Ground-state bootstrap of two coupled Kerr oscillators with two-photon driving

Bosonic modes a and b have, with no cut-off on the number of quanta,
  H = a†²a² + a†a − 3(a†² + a²) + b†²b² − 3b†b + 0.25(a†b + b†a).
Bound its lowest eigenvalue E₀ on both sides.

Bounds, including derived ones, are rounded outwards (lower ones down, upper ones up). Widths and growth factors come from the printed numbers, and keep two significant digits.

Means are taken in a ground state, averaged over (a, b) → (−a, −b) and complex conjugation, so they are real. The equations of motion are
  [a, H] = 2a†a² − 6a† + a + 0.25b
  [b, H] = 2b†b² + 0.25a − 3b
Stationarity, ⟨[O, H]⟩ = 0, gives
  O = a²: 4⟨a†a³⟩ + 4⟨a²⟩ − 12⟨a†a⟩ + 0.5⟨ab⟩ − 6 = 0
  O = a†b: −2⟨a†b†a²⟩ + 2⟨b†²ab⟩ + 0.25⟨a†a⟩ + 6⟨ab⟩ − 4⟨b†a⟩ − 0.25⟨b†b⟩ = 0
  O = ab: 2⟨a†a²b⟩ + 2⟨b†ab²⟩ + 0.25⟨a²⟩ − 2⟨ab⟩ − 6⟨b†a⟩ + 0.25⟨b²⟩ = 0
  O = b²: 4⟨b†b³⟩ + 0.5⟨ab⟩ − 4⟨b²⟩ = 0
No operator lowers the ground energy, so ⟨O†[H, O]⟩ ≥ 0:
  O = a: −2⟨a†²a²⟩ + 6⟨a²⟩ − ⟨a†a⟩ − 0.25⟨b†a⟩ ≥ 0
  O = a†: 2⟨a†²a²⟩ − 6⟨a²⟩ + 5⟨a†a⟩ + 0.25⟨b†a⟩ + 1 ≥ 0
  O = b: −2⟨b†²b²⟩ − 0.25⟨b†a⟩ + 3⟨b†b⟩ ≥ 0
  O = b†: 2⟨b†²b²⟩ + 0.25⟨b†a⟩ + ⟨b†b⟩ − 3 ≥ 0
  O = a†a: 12⟨a²⟩ − 0.25⟨b†a⟩ ≥ 0
  O = a†b: 2⟨a†²b†a²b⟩ − 2⟨a†b†²ab²⟩ − 0.25⟨a†b†a²⟩ − 6⟨b†a²b⟩ + 8⟨a†b†ab⟩ + 0.25⟨b†²ab⟩ − 2⟨b†²b²⟩ − 0.25⟨b†a⟩ + 4⟨b†b⟩ ≥ 0

For a short certificate, H equals −11.7 + Σ v†Gv, where the positive pivots of G's Gaussian elimination show that it is a sum of squares:
  v = (a², b†b, 1), G = [1, 0, −2.633; 0, 1, −2.11965; −2.633, −2.11965, 11.4827], pivots ≈ 1.0, 1.0, 0.057
    v†Gv = a†²a² + b†²b² − 2.633(a†² + a²) − 3.2393b†b + 11.4827
  v = (b, a, b†, a†), G = [0.199, 0.312, 0, −0.111; 0.312, 0.823, 0.111, −0.367; 0, 0.111, 0.0403, −0.062; −0.111, −0.367, −0.062, 0.177], pivots ≈ 0.20, 0.33, 0.0034, 0.0022
    v†Gv = −0.367(a†² + a²) + a†a + 0.25(a†b + b†a) + 0.2393b†b + 0.2173
So E₀ ≥ −11.7.

By themselves, squares O†O with O above degree 2 add nothing, since their leading terms can't cancel. They count in the rows that impose both ⟨O†O⟩ ≥ 0 and ⟨O†[H, O]⟩ ≥ 0. The table has the least and greatest ⟨H⟩ that the constraints allow, for all O up to a degree, from exactly checked semidefinite duals. The width between them is relative to 1.34, the best upper bound's gain over the best coherent state, whose energy is about −9.503.

constraints | free moments | lower | upper | width | seconds
squares only | 25 | −11.13 | none | — | 0.04
both, degree 2 | 35 | −11.13 | −4.81 | 4.7 | 0.1
both, degree 3 | 76 | −10.863 | −10.62 | 0.18 | 0.6
both, degree 4 | 138 | −10.841895 | −10.811 | 0.023 | 6
both, degree 5 | 225 | −10.84179557 | −10.841698 | 7.3×10⁻⁵ | 63

A trial state with 30 oscillator states a mode gives E₀ ≤ −10.84179556. With constraints left out at degree 4, each bound's distance from the opposite end of the best interval, [−10.84179557, −10.84179556], grows by the factor in brackets:

restriction | lower | upper
O above degree 2 only annihilates | −10.95 (×1100) | −8.73 (×69)
O above degree 2 has at most one creation operator | −10.8479 (×61) | −10.42 (×14)
no O above degree 2 mixes modes | −10.857 (×150) | −10.52 (×10)
⟨O†[H, O]⟩ ≥ 0 only to degree 3, stationarity kept | −10.841896 (×1.0) | −10.807 (×1.1)
⟨O†O⟩ only to degree 3 | −10.8470 (×52) | −10.766 (×2.5)

With ⟨H⟩ at most the trial state's energy, the constraints bound other means, beside uncertified values.

mean of | certified at degree 4 | an optimum with squares only
a†a | [2.48960, 2.49030] | 2.19
b†b | [2.07022, 2.07058] | 2.06
a†²a² | [6.5923, 6.5936] | 6.70
a†² + a² | [5.12459, 5.12518] | 5.17
a†b + b†a | [−3.3057, −3.3039] | −2.75
a†b† + ab | [−3.2755, −3.2741] | −2.72
a†b†ab | [5.1389, 5.1407] | 4.72

The best coherent state, rounded to a = 1.6 and b = −1.3, gives E₀ ≤ −9.500. The ratio ⟨a†²a²⟩/⟨a†a⟩² is in [1.0630, 1.0639], so the quanta are bunched. The variance of i(a† − a) is in [0.8540, 0.8561], below the vacuum's 1. The covariance of a†a and b†b is negative, in [−0.0175, −0.0133].